How a potential on C1 polarizes the rest of 2-azabutadiene

2-Azabutadiene, C₃H₅N, is the planar all-trans zigzag CH₂–N–CH–CH₂, numbered 1 to 4 in that order. Its chain bonds lie in the yz plane at ±30° to +y, with the even atoms towards +z, and all its angles are 120°. It has C1–N2 = 1.27, N2–C3 = 1.39, C3–C4 = 1.34 and C–H = 1.09 Å. Ĥ is the Coulomb Hamiltonian of 4 π electrons (26 more are frozen) in 4 orbitals: π₁² π₂² of Hartree–Fock (RHF) in cc-pVDZ, and the 2 virtual π combinations closest to the STO-3G space. Its rounded integrals define a finite-basis problem, not the continuum one. Energies are in Eh, with totals counted from E(RHF) = −170.925 Eh. The Fock levels are π₁ −0.501 (45% on N2), π₂ −0.339 (42% on C4), π₃ 0.204 (40% on C1) and π₄ 0.364 (37% on C3). Percentages are uncertified weights of orbitals on atoms and, below, of vectors in excitations i → a of the RHF determinant (only the largest are listed).

ψ is the lowest of 20 ¹A′ states (in Cs), with energy E₀. Let O_b be the number of π electrons on atom b, in Löwdin-orthogonalized projections of the valence STO-3G functions. Adding −εO_a to Ĥ, where a is C1, changes ⟨O_b⟩ by εR_b to first order. Bound R_b, first when b is C3. Bounds are rounded outwards. Widths are taken from the printed bounds; other table entries, intermediate steps and diagnostics use unrounded values.

As an exception, the self-response's ratio to the uncoupled one comes from the printed numbers. Its range is rounded outwards.

R_b = 2⟨f|K⁻¹|g⟩, where K = Ĥ − E₀, and f and g are the parts of O_aψ and O_bψ orthogonal to ψ. An untimed diagonalization, then verified, supplies ψ and the gap in K ⪰ Δ for each symmetry in which f has a part:
symmetry | states | lowest state | Δ | f consists of | ‖f‖ | ‖g‖ | ⟨f, g⟩
¹A′ | 19 | 22% π₂² → π₃² | 0.342 | 38% π₁ → π₃ and 32% π₂ → π₃ | 0.5554 | 0.583 | −0.0008

For any x and y, with residuals r = f − Kx and s = g − Ky, J = ⟨f, y⟩ + ⟨x, s⟩ is off by ⟨r|K⁻¹|s⟩. As ‖2K⁻¹ − 1/Δ‖ ≤ 1/Δ, R_b lies in 2J + (⟨r, s⟩ ± ‖r‖‖s‖)/Δ (Barnsley–Robinson). With x = y = 0 this is (−0.0007501 ± 0.5554×0.5830)/0.342 ≈ [−0.95, 0.95]. Taking x = f/ω, with f's mean excitation energy ω = 0.508, and y likewise, gives −0.0024 + (0.006452 ± 0.1012×0.09005)/0.342 ≈ [−0.011, 0.044]. Later rows make J stationary in larger spaces: the span of O_cψ over all atoms c, or excitations of the determinant. Widths are relative to the uncertified R_b = 0.0245.
x and y | dimension | ms | 2J | centre shift | ± | R_b | relative width | R_a
x = y = 0 | 0 | 0.6 | 0 | −0.002 | 0.947 | [−0.95, 0.95] | 7760% | [0.00, 1.81]
x ∝ f, y ∝ g | 1 | 0.7 | −0.0024 | 0.0189 | 0.0267 | [−0.011, 0.044] | 224% | [1.213, 1.274]
span of all O_cψ | 3 | 1 | 0.0257 | −0.0016 | 0.0058 | [0.018, 0.030] | 49% | [1.242, 1.261]
singles | 4 | 0.7 | 0.046 | −0.037 | 0.2 | [−0.20, 0.21] | 1670% | [1.13, 1.52]
up to doubles | 14 | 0.7 | 0.028 | −0.009 | 0.164 | [−0.15, 0.19] | 1390% | [1.17, 1.46]
up to triples | 18 | 0.7 | 0.024629 | −0.000212 | 0.000212 | [0.02420, 0.02463] | 1.8% | [1.2501, 1.2527]

2J is no bound off the diagonal: it is too high in the row 'singles' and too low in 'x ∝ f, y ∝ g'. The 3 vectors made from the correlated ψ give an interval 28 times narrower than the 14 excitations of the determinant.

For all atoms, beside the uncertified sum over uncoupled RHF orbitals:
b | bonds from C1 | ⟨f, g⟩ | uncoupled | x ∝ f, y ∝ g | span of all O_cψ | up to triples | first of all the trial spaces to fix the sign
C1 | 0 | 0.3085 | 1.508 | [1.213, 1.274] | [1.242, 1.261] | [1.2501, 1.2527] | x ∝ f, y ∝ g
N2 | 1 | −0.2786 | −1.253 | [−1.061, −1.012] | [−1.049, −1.035] | [−1.0428, −1.0404] | x ∝ f, y ∝ g
C3 | 2 | −0.0008 | 0.034 | [−0.011, 0.044] | [0.018, 0.030] | [0.02420, 0.02463] | span of all O_cψ
C4 | 3 | −0.0291 | −0.290 | [−0.253, −0.200] | [−0.241, −0.227] | [−0.23437, −0.23413] | x ∝ f, y ∝ g

The signs provably alternate with the number of bonds. By the best bounds on R_a, the self-response is 0.82 to 0.84 times the uncoupled one.